Barta bounds for the 5gδ level of NaH¹¹⁺ at R = 3

An electron in ℝ³ has H = −½Δ − 11/r_A − 1/r_B in atomic units, with A and B fixed 3 apart. With ξ = (r_A+r_B)/3 and η = (r_B−r_A)/3, 5gδ is ρ²e^(2iφ)f(ξ)g(η), in cylindrical ρ and φ, where f has no node and g has 2 nodes. We enclose its energy E without any integral.

Bounds are rounded outwards (lower ones down, upper ones up). Gaps come from the printed bounds.

For E = −(2/9)p², 2r_Ar_B(H−E) acts on fg as the sum of
X = −(ξ²−1)∂² − 6ξ∂ + p²(ξ²−1) − 36ξ and Y = −(1−η²)∂² + 6η∂ + p²(1−η²) − 30η.
X's lowest eigenvalue α and Y's third β grow with p and cancel at 5gδ, so α + β ≥ 0 at some p proves E ≥ −(2/9)p². Barta's inequality, applied between the nodes, keeps them within the ranges of Xf/f and Yg/g for trial functions with the right numbers of nodes. These ratios have poles unless Xf and Yg vanish at the nodes.

From below, take p = 3.5545, t = (ξ−1)/(ξ+1) in [0,1), and f = (ξ+1)^(2.0641) e^(−3.5545ξ)h(t). Then Xf/f has the term (7.109×5.0641 − 36)ξ ≥ 0.0006869, and the rest is −20.8660 − 8.3887t − [t(1−t)²h″ + (3 − 12.0898t − 5.1282t²)h′]/h. Put h = exp(∫v dt) with v = 0.581. That makes the rest
−22.6090 − 1.7021t + 3.6546t² − 0.3376t³,
whose turning and end values are −22.6090 at t = 0, −22.8117 at 0.24 and −20.9940 at 1. Adding the ξ term's 0.0006869, α ≥ −22.811.
Put g = (η−0.2952)(η−0.7588)exp(∫v dη) with v = ℓ + (η−0.2952)(η−0.7588)(−0.0956 + 0.0636η), where ℓ ≈ 3.0751 + 0.1765η has the least degree that makes Yg vanish at 0.2952 and 0.7588. Then Yg/g = 12.6345 − 30η − 12.6345η² − (1−η²)(9.6163 + 1.4553η − 0.7175η² + 0.2936η³ + 0.0635η⁴ − 0.0207η⁵ + 0.0040η⁶) + 6η(3.0536 + 0.2916η − 0.1626η² + 0.0636η³) − (−19.8086 − 13.1889η − 0.6533η² + 0.5165η³ − 0.2544η⁴), the last bracket coming from differentiating the factor (η−0.2952)(η−0.7588). That is
22.8268 + 0.0554η + 0.1019η² − 0.3305η³ − 0.1450η⁴ + 0.3143η⁵ + 0.0595η⁶ − 0.0207η⁷ + 0.0040η⁸,
whose turning and end values are 22.8288 at η = −1, 22.8756 at −0.77, 22.8217 at −0.16, 22.8441 at 0.36, 22.8225 at 0.79 and 22.8656 at 1. So β ≥ 22.821, α + β ≥ 0.01, and E ≥ −(2/9)(3.5545)² ≥ −2.8077. Here and below, coefficients are shown rounded, but each step and value uses the exact ones.

From above, take p = 3.52, and f = (ξ+1)^(2.113) e^(−3.52ξ)h(t). Then Xf/f has the term (7.04×5.113 − 36)ξ ≤ −0.00448, and the rest is −21.2145 − 8.6908t − [t(1−t)²h″ + (3 − 11.854t − 5.226t²)h′]/h. Put h = exp(∫v dt) with v = 0.509. That makes the rest
−22.7415 − 2.9162t + 3.1782t² − 0.2591t³,
whose turning and end values are −22.7415 at t = 0, −23.4378 at 0.49 and −22.7386 at 1. Adding the ξ term's −0.00448, α ≤ −22.743.
Put g = (η−0.294)(η−0.758)exp(∫v dη) with v = ℓ + (η−0.294)(η−0.758)(−0.089 + 0.039η), where ℓ ≈ 3.0767 + 0.1494η has the least degree that makes Yg vanish at 0.294 and 0.758. Then Yg/g = 12.3904 − 30η − 12.3904η² − (1−η²)(9.5962 + 1.2787η − 0.6146η² + 0.1730η³ + 0.0365η⁴ − 0.0101η⁵ + 0.0015η⁶) + 6η(3.0569 + 0.2517η − 0.1300η² + 0.039η³) − (−19.8861 − 13.0592η − 0.6288η² + 0.4381η³ − 0.156η⁴)
= 22.6803 + 0.1217η − 0.0407η² − 0.1125η³ − 0.2611η⁴ + 0.1831η⁵ + 0.0350η⁶ − 0.0101η⁷ + 0.0015η⁸,
whose turning and end values are 22.2329 at η = −1, 22.7106 at 0.39 and 22.5972 at 1. So β ≤ 22.711, α + β ≤ −0.032, and E ≤ −(2/9)(3.52)² ≤ −2.753.

At p = 3.5545, α's floor −22.811 becomes −29.26 without the coefficient 0.581. At p = 3.5545, β's floor 22.821 becomes 18.16 with the node 0.2952 at 0.2452, 5.97 with the node 0.2952 at 0.3452, −9.57 with the node 0.7588 at 0.7088, 9.47 with the node 0.7588 at 0.8088, 21.52 without the coefficient −0.0956 and 21.95 without the coefficient 0.0636. Without (ξ+1)^(2.0641), Xf/f would fall like −14.673ξ and give no bound.

Tuning p, the nodes and the polynomials in the two exponents, of the listed degrees in t and η, gives these bounds on E. It starts from a fit to the finite-difference results below. The slack is how far the floors lie under α and β at the true p.
degrees | lower | upper | gap/(−E) | slack under α, β | time
0, 2 | −3.35 | −2.60 | 27% | 6, 0.6 | 60 ms
0, 3 | −3.28 | −2.60 | 24% | 6, 0.1 | 60 ms
1, 4 | −2.807 | −2.761 | 1.6% | 0.03, 0.01 | 70 ms
1, 5 | −2.806 | −2.761 | 1.6% | 0.03, 0.001 | 70 ms
2, 6 | −2.80377 | −2.80284 | 0.033% | 0.007, 4×10⁻⁵ | 70 ms
3, 8 | −2.803148 | −2.803067 | 0.0029% | 9×10⁻⁵, 8×10⁻⁶ | 0.1 s
4, 10 | −2.8031400 | −2.8031370 | 0.00011% | 2×10⁻⁵, <10⁻⁶ | 0.2 s

Finite differences, uncertified, give E ≈ −2.80314 and α = −β ≈ −22.82, with g vanishing at η ≈ 0.295 and 0.759.